Lower bounds from smaller clusters, for a negative biexciton with hole mass 50 and electron mass 1

Five point charges move in continuous three-dimensional space, with H = Σ pᵢ²/2mᵢ + Σᵢ<ⱼ qᵢqⱼ/rᵢⱼ and ħ = 1. Particles 1 to 5 have charges +1, +1, −1, −1, −1 and masses 50, 50, 1, 1, 1. E is the bottom of the spectrum, at zero total momentum. No exclusion principle is imposed, as if identical particles were bosons or all had different internal states. Labels such as 13 name groups of particles. Bound E by splitting H.

Bounds are rounded outwards (lower ones down, upper ones up). Gaps, and percentages of them, come from the printed numbers.

If H is split into pieces, E is at least the sum of their ground energies. An attraction −g/r with kinetic energy νk²/2, where the momentum k is conjugate to the separation, has the ground energy −g²/(2ν). An isolated pair has ν = 1/mᵢ + 1/mⱼ:
attracting pairs | g | ν | energy alone
13, 14, 15, 23, 24, 25 | 1 | 1.02 | −0.4902

Drop the repulsions (12, 34, 35, 45) and divide each particle's kinetic energy equally among its attractions. Rounded down, the pairs get ν₁₃ = ν₁₄ = ν₁₅ = ν₂₃ = ν₂₄ = ν₂₅ = 0.5066, so E ≥ −½[6 × 1/0.5066] ≥ −5.9219. Tuning the shares was found to gain under 1%.

At zero total momentum p₁ can be eliminated, and any combination Σcₙpₙ with cⱼ − cᵢ = 1 (and c₁ = 0) is conjugate to the separation of i and j. A semidefinite program picks
k₁₃ = 0.1087p₂ + p₃ + 0.059p₄ + 0.059p₅, ν₁₃ = 0.564
k₁₄ = 0.1087p₂ + 0.059p₃ + p₄ + 0.059p₅, ν₁₄ = 0.564
k₁₅ = 0.1087p₂ + 0.059p₃ + 0.059p₄ + p₅, ν₁₅ = 0.564
k₂₃ = −0.1087p₂ + 0.8913p₃ − 0.0497p₄ − 0.0497p₅, ν₂₃ = 0.564
k₂₄ = −0.1087p₂ − 0.0497p₃ + 0.8913p₄ − 0.0497p₅, ν₂₄ = 0.564
k₂₅ = −0.1087p₂ − 0.0497p₃ − 0.0497p₄ + 0.8913p₅, ν₂₅ = 0.564
To three decimals, Σνk² is 0.04p₂² + 1.019p₃² + 1.019p₄² + 1.019p₅² + 0.04p₂·p₃ + 0.04p₂·p₄ + 0.04p₂·p₅ + 0.04p₃·p₄ + 0.04p₃·p₅ + 0.04p₄·p₅, and twice the kinetic energy is 0.04p₂² + 1.02p₃² + 1.02p₄² + 1.02p₅² + 0.04p₂·p₃ + 0.04p₂·p₄ + 0.04p₂·p₅ + 0.04p₃·p₄ + 0.04p₃·p₅ + 0.04p₄·p₅. Unrounded, the latter minus the former is positive semidefinite. So E ≥ −½[6 × 1/0.564] ≥ −5.3192.

A triple can also keep part of a repulsion. Each takes a positive part of the kinetic form, which fixes its three ν (rounded here, with their shares of the isolated values; the rest of each is spent in triples that lack that pair). Its energy is at least inf (hφ)/φ for its Hamiltonian h and any φ > 0 (Barta). Here log φ is a polynomial of 255 terms in compactified distances, and Bernstein expansions verify the infimum. With optimized shares:
134 (and likewise 135, 145, 234, 235, 245): potential −0.365/r₁₃ − 0.365/r₁₄ + 0.5/r₃₄, with ν₁₃ = 0.2242 (22%), ν₁₄ = 0.2242 (22%), ν₃₄ = 0.2972 (15%). Its pair 13 alone would have −0.2971, and the triple is above −0.29752.
123 (and likewise 124, 125): potential −0.27/r₁₃ − 0.27/r₂₃ + (1/3)/r₁₂, with ν₁₃ = 0.2283 (22%), ν₂₃ = 0.2283 (22%), ν₁₂ < 0.0001. Its pair 13 alone would have −0.1597, and the triple is above −0.16023.
So E ≥ −6 × 0.29752 − 3 × 0.16023 ≥ −2.2659.

From above, 300 correlated Gaussians give E ≤ −1.1945, in ball arithmetic. Relative to that energy:
pieces | E ≥ | gap | seconds
pairs, equal shares | −5.9219 | 396% | –
pairs, mixed momenta | −5.3192 | 345% | 0.01
triples | −2.2659 | 90% | 42
Thus −2.2659 ≤ E ≤ −1.1945, from the row for triples. Triples close 74% of the gap that pairs leave.

The rest is uncertified. The triples' own trial energies add up to −2.2618, so up to about 0.38% of their gap comes from bounding them, and the rest from the splitting. With the repulsions dropped, the best triples would give about −5.11. In the Gaussian state the repulsion is 0.647 (12) and 1.30 (34, 35, 45), or 47% of the pairs' gap of 4.1247. Each triple's mean in that state exceeds its bound. The last column is the loss, relative to |E|, of the best splitting without that triple and its copies.
triple | mean | excess, over all copies | loss without it
134 (×6) | −0.15505 | 0.85482 | 79%
123 (×3) | −0.08810 | 0.21639 | 42%

The relaxations' optimal ⟨1/r⟩, beside the Gaussian state's:
pairs | coupling | pairs' optimum | triples' optimum | Gaussians
12 | +1 | dropped | 0.36 | 0.647
13, 14, 15, 23, 24, 25 | −1 | 1.77 | 0.81 | 0.722
34, 35, 45 | +1 | dropped | under 0.004 | 0.433